OH⁸⁺ at a bond length of 2, lowest π state: a short moment bootstrap, with its complete proof

An electron moves around two fixed nuclei on the z axis: A, of charge 8, at z = −1, and B, of charge 1, at z = 1. Its distances are a from A and b from B. E is the lowest level with angular momentum 1 about the z axis. In atomic units, without the constant Coulomb energy between A and B,
  H = −∇²/2 + V, with V = −8/a − 1/b.
A large variational calculation gives E ≈ −8.48934 (computed), and the continuum for this symmetry starts at 0. The task is to bound E from both sides without a basis set, by a proof that can be checked by hand.

Use the prolate spheroidal coordinates λ = (a + b)/2 and μ = (a − b)/2, and let p = λ² − μ², so that λ ≥ 1, −1 ≤ μ ≤ 1 and V = 7μ/p − 9λ/p. The lowest state is unique and has no nodes beyond those that its symmetry forces, so it is χ times a function of λ and μ, where χ = x + iy. As ∇²χ = 0, ∇²(χf) = χΔf, where Δf = ∇²f + 2∇χ·∇f/χ. Then
  |∇λ|² = (λ² − 1)/p, |∇μ|² = (1 − μ²)/p, ∇λ·∇μ = 0, Δλ = 4λ/p, Δμ = −4μ/p.

Let ψ be the lowest state, ⟨X⟩ the mean of X with weight |ψ|², and g = ∇ ln(ψ/χ). For any function f, ⟨f(H − E)⟩ = 0, which after integrating by parts reads
  ⟨f|g|²/2 + f(V − E) − Δf/4⟩ = 0.
For any vector field Y, integrating by parts gives
  ⟨Y·g + div Y/2⟩ = 0,
where div includes the weight |χ|², so that div(h∇v) = ∇h·∇v + hΔv. Here Y and ∇f must stay bounded near the charges, have no jumps, and grow at most like a power, so that no boundary term is left. The bootstrap keeps a few of these identities, forgets that they come from a wave function, and allows any probability distribution of the configuration and of g that satisfies them. The bound is the lowest energy of any allowed distribution. An identity that this distribution already satisfies can't improve it alone. One that it violates may not either, if other distributions tie with it. To prove a bound, add the identities with multipliers, so that f and Y become sums. Completing the square in g gives
  ⟨f(V − E) − Δf/4 + div Y/2 − |Y|²/(2f)⟩ ≤ 0, provided that f ≥ 0.
So if the function in these brackets is nowhere negative with E₀ in place of E, then (E − E₀)⟨f⟩ ≥ 0, and E ≥ E₀. “Proved” means that this was verified rigorously for all configurations by Bernstein subdivision. Proved bounds are rounded outwards, the window comes from the printed bounds, and its percentage is rounded up. Limits are for ε → 0⁺, and a vanishing probability can still add to a mean that is large there. The distributions are rounded, so they meet even the kept identities only to within about 3% of their terms.

Each round scans a list of 11 simple identities for single additions, taking each f with its matching Y. It also looks for groups, by adding all the identities up to some degree and, if they gain, dropping the least useful in turn. It sets aside additions that gain too little, are numerically doubtful, or would bring more than 6 new identities or 12 in all. Of the rest it keeps the one with the largest estimate of ln(old gap/new gap)/(n + 1), even if another has a better bound. Here n is the number of identities added, and the gap is to the computed E. Any other additions shown are picked afterwards, and only if their bounds are worse and don't nearly tie. The tests on the distributions also come afterwards, and play no part in the choice.

Start with (1) and (2):
  (1) f = 1: ⟨|g|²⟩/2 + 7⟨μ/p⟩ − 9⟨λ/p⟩ − E = 0.
  (2) Y = ∇λ: ⟨∇λ·g⟩ + 2⟨λ/p⟩ = 0.
With f = 1 and Y = 8∇λ, E ≥ −32 is proved.
The allowed distribution with the lowest energy is about this one (computed), which no wave function has:
  probability 1 at λ = 1/ε + 1, μ = 0 (far away, in the midplane), with g = −8∇λ
  probability 8ε at λ = 1, μ = ε − 1 (at A), with g = −8∇λ

Round 1. Some of the candidate identities, tested on this distribution with E = −32:
  (3) Y = ∇μ: ⟨∇μ·g⟩ − 2⟨μ/p⟩ = 0.
    Here the left side is 0 + 8.00 ≈ 8.00.
  (4) Y = μ∇μ: ⟨μ∇μ·g⟩ + ⟨1/p⟩/2 − 5⟨μ²/p⟩/2 = 0.
    Here the left side is 0 + 2.0 − 10.0 ≈ −8.0.
  (5) f = μ: ⟨μ|g|²⟩/2 + ⟨μ/p⟩ − 9⟨λμ/p⟩ + 7⟨μ²/p⟩ − E⟨μ⟩ = 0.
    Here the left side is 0 − 4.0 + 36.0 + 28.0 + 0 ≈ 60.0.
  (6) Y = μ∇λ: ⟨μ∇λ·g⟩ + 2⟨λμ/p⟩ = 0.
    Here the left side is 0 − 8.00 ≈ −8.00.
Adding identities to those kept so far would give (computed):
  (3): E ≥ −10.12
  (3) and (4): E ≥ −8.58
  (5) and (6): E ≥ −30.10
  (6): no gain (meaning under about 1% of what is left to gain)
  (4): E ≥ −9.41
Keep (3) and (4). The optimum is near f = 1 and Y = 4.06∇λ + (3.54 − 0.498μ)∇μ.
The search goes on, and adds identities in one more round. A short proof is then sought for each round in turn, from the last back, and this is the latest round that gives one. The best bound proved along the way, by Bernstein subdivision, is E ≥ −8.517, with f = 1 − 0.743μ and Y = (4.04 − 3μ)∇λ + (3.454 − 3.11μ)∇μ.

For a short proof, settle for E₀ = −8.6. Try larger and larger scales for the multipliers, rounding them to whole numbers one at a time and optimizing the rest again. The shortest proof found has f = 28 and Y = 114∇λ + (99 − 14μ)∇μ. Then
  Δf = 0
  div Y = −2(7 − 228λ + 198μ − 35μ²)/p
  |Y|² = 12996(λ² − 1)/p + (1 − μ²)(99 − 14μ)²/p
  U = f(V − E₀) − Δf/4 + div Y/2 = 0.2(1204p − 5(7 + 24λ + 2μ − 35μ²))/p
No term of f is negative, so it remains to show that 2fU ≥ |Y|². Multiply by D = 5(λ² − μ²), which is positive:
  2DU = −70 − 240λ − 20μ + 2408λ² − 2058μ²
  D|Y|² = −15975 − 13860μ + 64980λ² − 48025μ² + 13860μ³ − 980μ⁴
  N = D(2fU − |Y|²) = 14015 − 6720λ + 13300μ + 2444λ² − 9599μ² − 13860μ³ + 980μ⁴
N/(Df²) is lowest near λ = 1.4, μ = −0.8, so try simple squares, including some that are small there, along with factors that can't be negative in any configuration, and choose among them by linear programming:
  N = 1663(1 − μ)(4 + 5μ)²/3 + 96(7 − 5λ)² + 108(2 − 3μ²)² + (1 − μ)(12 + 5μ²)/3 + 17/3 + 44λ² + 31μ²/3 + 8μ⁴
In the final forms, every term is a product of squares and of factors that are nonnegative in the allowed ranges, so N ≥ 0 everywhere, and E ≥ −8.6.

For an upper bound, try ψ = χP exp(−S), with S = αλ and P a polynomial. With the parameters optimized (computed), a constant polynomial gives −4.800. Add up to three more terms, one at a time, for as long as each closes at least 5% of the gap to the computed E and leaves the working short.
For the first of them, 10 candidates are tried. The best, and a few of those that do clearly worse, would give:
  λμ: −6.455
  μ³: −6.164
  λ: −4.801
  μ: −6.511
Keep μ.
The other nine are tried for the next term, and are listed in the same way:
  μ²: −7.682
  μ³: −6.586
  λμ: −6.511
  λ²: −6.511
  λ: −6.511
Keep μ².
The other eight are tried for the next term, and are listed in the same way:
  λμ: −7.682
  μ⁴: −7.714
  μ³: −8.256
  λ: −7.682
Keep μ³.

Take S = 4λ and P = 1 − 4μ + 16μ² − 16μ³. By the variational principle E ≤ ⟨WP² + |∇P|²/2⟩/⟨P²⟩, where ⟨X⟩ is now the mean of X with weight |χ|² exp(−2S). Here
  W = V + ΔS/2 − |∇S|²/2 = (8 − λ + 7μ − 8λ²)/p
  P² = 1 − 8μ + 48μ² − 160μ³ + 384μ⁴ − 512μ⁵ + 256μ⁶
  |∇P|²/2 = 8(1 − 16μ + 87μ² − 176μ³ + 56μ⁴ + 192μ⁵ − 144μ⁶)/p
The volume element times |χ|² is proportional to (1 − μ²)(λ² − 1)(λ² − μ²), with μ from −1 to 1 and λ from 1 to ∞. Every integrand is then a polynomial times exp(−kλ), and the integrals Aₙ of λⁿ exp(−kλ) obey Aₙ = A₀ + nAₙ₋₁/k.
With the exact means, ⟨P²⟩ ≈ 42.285 and ⟨WP² + |∇P|²/2⟩ ≈ −348.58, which proves E ≤ −8.243.

Together, −8.6 ≤ E ≤ −8.243, a window of 0.357. The continuum for this symmetry starts at 0, so the state is bound, and the window is at most 4.4% of its binding energy.